Grand potential of free fermions on the fluorite net with two types of bond at T = 1/2

The infinite fluorite net has sites A, B and C in each cell (r₁,r₂,r₃). With a bare letter meaning cell 0, the bonds of type 1 are the translates of A–B, A–B(−1,0,0), A–B(0,−1,0) and A–B(0,0,−1); those of type 2 are the translates of B–C, B–C(−1,0,0), B–C(0,−1,0) and B–C(0,0,−1). Spinless fermions hop with the one-particle matrix h, whose elements are −1 on type 1 and −2 on type 2, at zero chemical potential. With Boltzmann's constant 1, bound W = −T ln 2 − Ω, where Ω is the grand potential per site.

Bounds are rounded outwards (lower ones down, upper ones up), and the gaps between them come from the printed numbers. The factor by which the site weights grow is rounded up to a multiple of 1/2.

Over h's eigenvalues ε, Ω = ⟨ε⟩/2 − T⟨ln 2cosh(ε/2T)⟩. So W is the mean of g(x) = (1/2) ln cosh(√x) over the spectrum of x = h². As a sum of T ln(1 + x/ν²) over Matsubara frequencies ν, g has derivatives of alternating sign. The absolute entries of h map the site weights (3, 7, 6) to (28, 60, 56), at most 19/2 times as much, so x ≤ 361/4.

Summing the squares in a row of hᵏ gives the diagonal of h²ᵏ.
At A, h²: 4×1² = 4; h⁴: 7×4² + 4×2² + 12×1² = 140; h⁶: 4×35² + 12×10² + 12×5² = 6400; h⁸: 6×180² + 140² + 4×100² + 16×60² + 24×30² + 6×20² + 36×10² + 12×5² = 339500.
At B, h²: 4×2² + 4×1² = 20; h⁴: 20² + 12×5² = 700; h⁶: 4×70² + 4×35² + 12×20² + 24×10² + 12×5² = 32000; h⁸: 700² + 12×300² + 6×100² + 24×50² + 12×25² = 1697500.
At C, h²: 4×2² = 16; h⁴: 16² + 18×4² + 4×2² = 560; h⁶: 4×70² + 12×20² + 12×10² = 25600; h⁸: 560² + 12×240² + 6×180² + 4×100² + 6×80² + 4×60² + 24×40² + 24×30² + 12×20² + 12×10² = 1358000.

For k = 0, 1, …, the moments mₖ = ⟨xᵏ⟩ begin 1, 40/3, 1400/3, 64000/3, 3395000/3, 196900000/3, 12098000000/3, 773680000000/3. The means of (361/4 − x)xᵏ begin 923/12, 2210/3, 62350/3, 2381000/3, 109498750/3, 5672225000/3.

A Gauss, Radau or Lobatto rule replaces the spectrum by a few weighted nodes with the same moments up to order K, fixing none, one or both ends of x's range as nodes. The others are the roots of a polynomial that is orthogonal under the weight which vanishes at those ends. The rule integrates a Hermite interpolant of g, whose remainder has one sign, so rules with a node at 0 give lower bounds and the others upper bounds.
K = 1: Lobatto gives (923/1083) g(0) + (160/1083) g(361/4), so W ≥ 0.650.
   Gauss gives g(40/3), so W ≤ 1.480.
K = 2: Radau gives (13/21) g(0) + (8/21) g(35), so W ≥ 0.994.
   Radau gives 0.9534 g(680/71) + 0.04656 g(361/4) ≈ 1.146 + 0.205, so W ≤ 1.351.
K = 3: Lobatto gives 0.5629 g(0) + 0.4209 g(6235/221) + 0.01616 g(361/4) ≈ 0 + 0.972 + 0.071, so W ≥ 1.043.
   Gauss, from the roots of 13x² − 680x + 3000, gives 0.8011 g(4.864) + 0.1989 g(47.44) ≈ 0.611 + 0.616, so W ≤ 1.227.
K = 4: Radau, from the roots of x² − 77x + 1095, gives (107/219) g(0) + 0.4172 g((77 − √1549)/2) + 0.09421 g((77 + √1549)/2) ≈ 0 + 0.760 + 0.327, so W ≥ 1.087.
   Radau, from the roots of 760253x² − 32929780x + 109959000, gives 0.7419 g(3.646) + 0.2504 g(39.67) + 0.007711 g(361/4) ≈ 0.459 + 0.702 + 0.034, so W ≤ 1.195.
K = 5: Lobatto, from the roots of 36653x² − 2494317x + 30882295, gives 0.4663 g(0) + 0.4062 g(16.27) + 0.12436 g(51.780) + 0.003153 g(361/4) ≈ 0 + 0.6785 + 0.4043 + 0.0139, so W ≥ 1.096.
   Gauss, from the roots of 321x³ − 29540x² + 603775x − 1113000, gives 0.63528 g(2.043) + 0.30327 g(26.90) + 0.061449 g(63.08) ≈ 0.252 + 0.681 + 0.223, so W ≤ 1.156.

Gaps are relative to the last row's midpoint, W ≈ 1.12, and some odd K are skipped.
K | W ≥ | W ≤ | gap/W
6 | 1.107 | 1.145 | 3.4%
7 | 1.109 | 1.131 | 2.0%
8 | 1.113 | 1.127 | 1.3%
10 | 1.1156 | 1.1209 | 0.47%
12 | 1.1164 | 1.1186 | 0.20%
14 | 1.11679 | 1.11763 | 0.075%
These rules and 14 exact moments took 0.3 s. The high-temperature series begins 10/3 − 175/9 + 6400/27 − 206125/54 ≈ −3596, with growing terms. At K = 8, knowing only x ≤ 361/2 gives W ≤ 1.130, and having no ceiling W ≤ 1.131, which multiply the gap by 1.2 and 1.3.

The derivatives of ½√x tanh(√x/2T) and of √x alternate too. At K = 14, the first gives the energy −1.3323 ≤ ⟨H − μN⟩ ≤ −1.3275 per site, hence for the entropy s = (⟨H − μN⟩ − Ω)/T, 0.262 ≤ s ≤ 0.274. The second gives −1.388 ≤ Ω ≤ −1.334 at T = 0.